Temple's bound for H₆⁵⁺ as a piece of the triangular lattice

Nuclei 1–6, each of charge 1, are fixed in the xy plane at (0,2), (2,2), (3,1), (4,0), (6,0) and (7,1), with x in units of 1.5 and y in units of 1.5√3. An electron in ℝ³, at distances r₁, …, r₆ from them, has H = −½Δ − 1/r₁ − … − 1/r₆ in atomic units. We enclose its ground energy E from a trial function's mean ⟨H⟩ and variance σ².

Bounds are rounded outwards (lower ones down, upper ones up), and gaps come from the printed numbers. Each basis's ⟨H⟩ and Eckart's numerator are rounded up, and ρ and Eckart's denominator down.

The point group is Cs, and no two sites are equivalent. The distances, which the sums use unrounded, are
site | to 1 | to 2 | to 3 | to 4 | to 5 | to 6 | others' charge/distance, summed | ⟨H⟩ in its 1s orbital
1 | 0 | 3 | 5.20 | 7.94 | 10.4 | 10.8 | 0.840 | −1.34
2 | 3 | 0 | 3 | 6 | 7.94 | 7.94 | 1.09 | −1.58
3 | 5.20 | 3 | 0 | 3 | 5.20 | 6 | 1.22 | −1.71
4 | 7.94 | 6 | 3 | 0 | 3 | 5.20 | 1.15 | −1.65
5 | 10.4 | 7.94 | 5.20 | 3 | 0 | 3 | 1.08 | −1.57
6 | 10.8 | 7.94 | 6 | 5.20 | 3 | 0 | 0.911 | −1.41

The ground state has no node, so the group leaves it unchanged, and all trial functions below are invariant too. If ρ is at most the next level of that symmetry, then ⟨(H−E)(H−ρ)⟩ ≥ 0, so E ≥ ⟨H⟩ − σ²/(ρ − ⟨H⟩) once ⟨H⟩ < ρ. Birman–Schwinger with N Sturmian shells on each of the 6 sites and a bounded tail certifies these floors under the first three such levels:
N | lowest | second | third | time
2 | −3.57 | −3.57 | −3.56 | 60 ms
4 | −2.16 | −2.13 | −2.09 | 90 ms
6 | −1.88 | −1.82 | −1.75 | 0.2 s
8 | −1.82 | −1.73 | −1.63 | 1.3 s
10 | −1.794 | −1.692 | −1.590 | 6.7 s
So take ρ = −1.7.

As a first trial function u, add up
e^(−0.8r₁²);
7e^(−0.8r₂²);
5e^(−0.1r₃²) + 20e^(−0.8r₃²);
e^(−0.1r₄²) + 13e^(−0.8r₄²);
e^(−0.1r₅²) + 5e^(−0.8r₅²);
e^(−0.8r₆²).
With T = −½Δ and V = T − H, normalized u has ⟨T⟩ = 0.4272, ⟨V⟩ = 2.1443, ‖Tu‖² = 0.677, 2⟨Tu,Vu⟩ = 2.721 and ⟨V²⟩ = 5.378. So ⟨H⟩ is in [−1.7172, −1.7171] and σ² = ‖Hu‖² − ⟨H⟩² ≈ 0.677 − 2.721 + 5.378 − 2.948, from unrounded integrals, is at most 0.386, which gives E ≥ −1.7172 − 0.386/0.0171 ≥ −24.3.

Now give each site Gaussians with exponents 0.02×2.5ʲ, j = 0–31 for s, 1–10 for p, 1–6 for d and 2–4 for f, and keep their combinations of that symmetry; the interval integrals take 42 s. Temple uses the Ritz vector, and Lehmann's bound is Temple's maximized over the basis, which grows in j or in angular momentum, whichever gives the smaller σ². The split is the percentage of σ² within 0.12 of a site, from 0.12 to 1.2, and beyond 1.2 (uncertified).
basis | size | ⟨H⟩ | σ² ≤ | split | Temple | Lehmann | its gap/(−E)
s, j≤3 | 24 | −1.713 | 0.276 | 35/54/11 | −22.95 | −21.84 | 1132%
s, j≤6 | 42 | −1.766 | 0.211 | 81/15/4 | −4.97 | −4.59 | 159%
s, j≤10 | 66 | −1.768 | 0.0523 | 78/8/14 | −2.54 | −2.49 | 41%
s, j≤15 | 96 | −1.768 | 0.0156 | 27/24/49 | −2.00 | −1.98 | 12%
sp, j≤15 | 216 | −1.7777 | 0.00615 | 67/8/25 | −1.857 | −1.855 | 4.3%
sp, j≤20 | 246 | −1.7777 | 0.00248 | 18/21/61 | −1.810 | −1.808 | 1.7%
spd, j≤20 | 354 | −1.77866 | 0.000539 | 78/6/16 | −1.7856 | −1.7853 | 0.37%
spd, j≤25 | 384 | −1.77866 | 0.000169 | 29/20/51 | −1.7809 | −1.7806 | 0.11%
spdf, j≤25 | 456 | −1.778691 | 7.15×10⁻⁵ | 65/13/22 | −1.77960 | −1.77946 | 0.043%
spdf, j≤31 | 492 | −1.778691 | 3.17×10⁻⁵ | 20/31/49 | −1.77910 | −1.77897 | 0.016%
In the last row Temple's bound is 3.17×10⁻⁵/0.0787 ≈ 0.00040 under ⟨H⟩, and beats the Sturmian floor −1.794.

Raising the top exponent from 4.9 to 191 divides σ² by 4.0 and lifts Temple's bound by 2.4, while the unrounded ⟨H⟩ moves by 0.002. A missing cusp costs variance in proportion to (charge × ψ)² at the site. The best ψ has |ψ| = 0.023 at {1}, |ψ| = 0.15 at {2}, |ψ| = 0.42 at {3}, |ψ| = 0.31 at {4}, |ψ| = 0.14 at {5} and |ψ| = 0.034 at {6}, which, counting every site, predicts shares of <1%, 7%, 56%, 30%, 6% and <1%; within 0.12 of the sites, the row s, j≤6 has <1%, 8%, 60%, 27%, 4% and <1%.

Leaving out some of the 492 functions moves the two unrounded bounds as follows:
left out | ⟨H⟩ rises by | Lehmann falls by
j>10 | 7.7×10⁻⁶ | 0.46
exponents up to 0.05 | 1.4×10⁻⁶ | 2.3×10⁻⁵
p | 0.00095 | 0.030
d | 0.00069 | 0.019
f | 2.7×10⁻⁵ | 0.0010
those on {1} | 0.00013 | 0.0015
those on {2} | 0.0038 | 0.012
those on {3} | 0.034 | 0.32
those on {4} | 0.017 | 0.082
those on {5} | 0.0035 | 0.0082
those on {6} | 0.00027 | 0.0021

The second level's floor from N = 6, −1.82, is under E itself and can't serve as ρ. With ρ = −1.73 from N = 8, Temple's last gap would be 0.00065 in place of 0.00040. Lehmann's method with two levels under ρ = −1.59 gives E ≥ −1.77881. Its floor for the second level of this symmetry, with the second Ritz value, puts that level in [−1.66802, −1.66780], which is [0.11067, 0.11101] above E. By Eckart's inequality, at most (⟨H⟩ − E)/(ρ − E) ≤ 0.00012/0.0788 ≤ 0.0016 of the last Ritz vector's squared norm lies outside the true state. Altogether −1.77881 ≤ E ≤ −1.778691.